Three proposed lower bounds for Er⁴²⁺

In atomic units and in the continuum, 26 electrons around a fixed charge 68 have H = Σ (pᵢ²/2 − 68/rᵢ) + Σ 1/rᵢⱼ, with 325 pairs. E is the lowest energy.
Test these claims.
(a) The shells hold 2, 8, 16. Drop the repulsion within each shell, and let the lower shells screen the nucleus: E ≥ −2·68²/2 − 8·66²/8 − 16·58²/18.
(b) The repulsion is at least the Hartree energy, and so at least its tangent at a cloud with potential 26(1/r − 14/(e^(14r) − 1)), whose self-energy is below 26²·14/7. The screened levels sum to at least −10294, so E ≥ −10294 − 26²·14/7.
(c) Two electrons in the bare 1s orbital repel by at least 1088/35, from ⟨r₁₂⟩ = 35/1088. Adding that to the bare shells, E ≥ −2312·(2 + 8/4 + 16/9) + 1088/35.

Final and intermediate bounds are rounded outwards (lower ones down, upper ones up) unless marked otherwise, with their coefficients rounded in the safe direction. Gaps come from the printed bounds.

1. A trial state. For this bound, take the filling 1s² 2p⁶ 2s² 3d¹⁰ 3s² 3p⁴, which needn't be the atom's own. Average over determinants and drop exchange. By Newton's theorem each pair repels by at most ⟨1/r⟩ of its later member, so each subshell sees a point charge Z* and can be hydrogenic. Within a nodeless one there is a further factor 1 − C(4n, 2n)/16ⁿ, at most 5/8 for 1s, 0.73 for 2p and 0.78 for 3d. Some combination of hydrogenic 2p and 3p is orthogonal to the 2p already chosen, and serves as 3p with energy at most −Z*²/18; likewise for 2s and 3s.
1s²: Z* = 68 − 5/16 = 67.6875, energy −2·67.6875²/2 ≤ −4581
2p⁶: Z* = 68 − 2 − 2.5·0.73 = 64.175, energy −6·64.175²/8 ≤ −3088
2s²: Z* = 68 − 8 − 0.5 = 59.5, energy −2·59.5²/8 ≤ −885
3d¹⁰: Z* = 68 − 10 − 4.5·0.78 = 54.49, energy −10·54.49²/18 ≤ −1649
3s²: Z* = 68 − 20 − 0.5 = 47.5, energy −2·47.5²/18 ≤ −250
3p⁴: Z* = 68 − 22 − 1.5 = 44.5, energy −4·44.5²/18 ≤ −440
The sum gives E ≤ −10893.

2. A bound that holds. The bare shells give −2312·(2 + 8/4 + 16/9) ≥ −13359. Let v = δ/(e^(δr) − 1). Lowering the centrifugal 1/r² to v² + δv makes −68v solvable (Eckart), with levels −(68/n − nδ/2)²/2 for all ℓ < n. Once n²δ ≥ 136 a level counts as 0, which is higher. Their filled sum is at least
S = −(68 − δ/2)² − 4(34 − δ)² − 8(68/3 − 3δ/2)² = −120224/9 + 884δ − 89δ²/4.
A cloud with potential Q(1/r − v) turns p²/2 − 68/r into Q/68 of the screened operator plus 1 − Q/68 of the bare one, and each is filled separately. The kernel (1 − e^(−μr))/r < 1/r is positive definite, and completing its square about a potential u(r)/r with u(0) = 0 gives Σ 1/rᵢⱼ ≥ Σ u(rᵢ)/rᵢ − ½∫(u′² + u″²/μ²)dr − 13μ. For u = Q(1 − rv) the integral term is Q²(δ + δ³/(5μ²))(15 − π²)/36, and (15 − π²)/36 < 1/7. The rows show the best Q from a scan of integers, and one other.
Q = 26, μ = 1.4δ: E ≥ (13/34)S − (21/34)·13359 − (676/7 + 676/(35·1.4²) + 26·1.4/2)δ ≥ −13359 + 213.3δ − 8.508δ², at least −12024 for δ = 13.
Q = 29, μ = 1.5δ: E ≥ (29/68)S − (39/68)·13359 − (841/7 + 841/(35·1.5²) + 26·1.5/2)δ ≥ −13359 + 226.6δ − 9.489δ², at least −12007 for δ = 12.

3. The claims.
(a) comes to about −11970, which the bounds here don't decide. The argument fails. A point charge at the nucleus can repel more than the electron that it stands for: 1/r₁₂ ≥ 1/r₂ fails whenever electron 1 is on the far side.
(b) comes to −11646, which the bounds here don't decide. The argument fails. The Hartree energy counts 26²/2 pairs where there are 325, and knows nothing of exchange or correlation. Step 2 pays for that through μ.
(c) comes to −13328 (rounded down), and is sound. Bazley's projection gives Σ 1/rᵢⱼ ≥ (1088/35)n↑n↓ for the 1s occupations, and avoiding it by a move to n = 3 costs 18496/9.

Result: −12007 ≤ E ≤ −10893. Relative to the trial state's total binding, 10893, the gaps are 10.2% (Onsager) and 22.4% (claim (c)).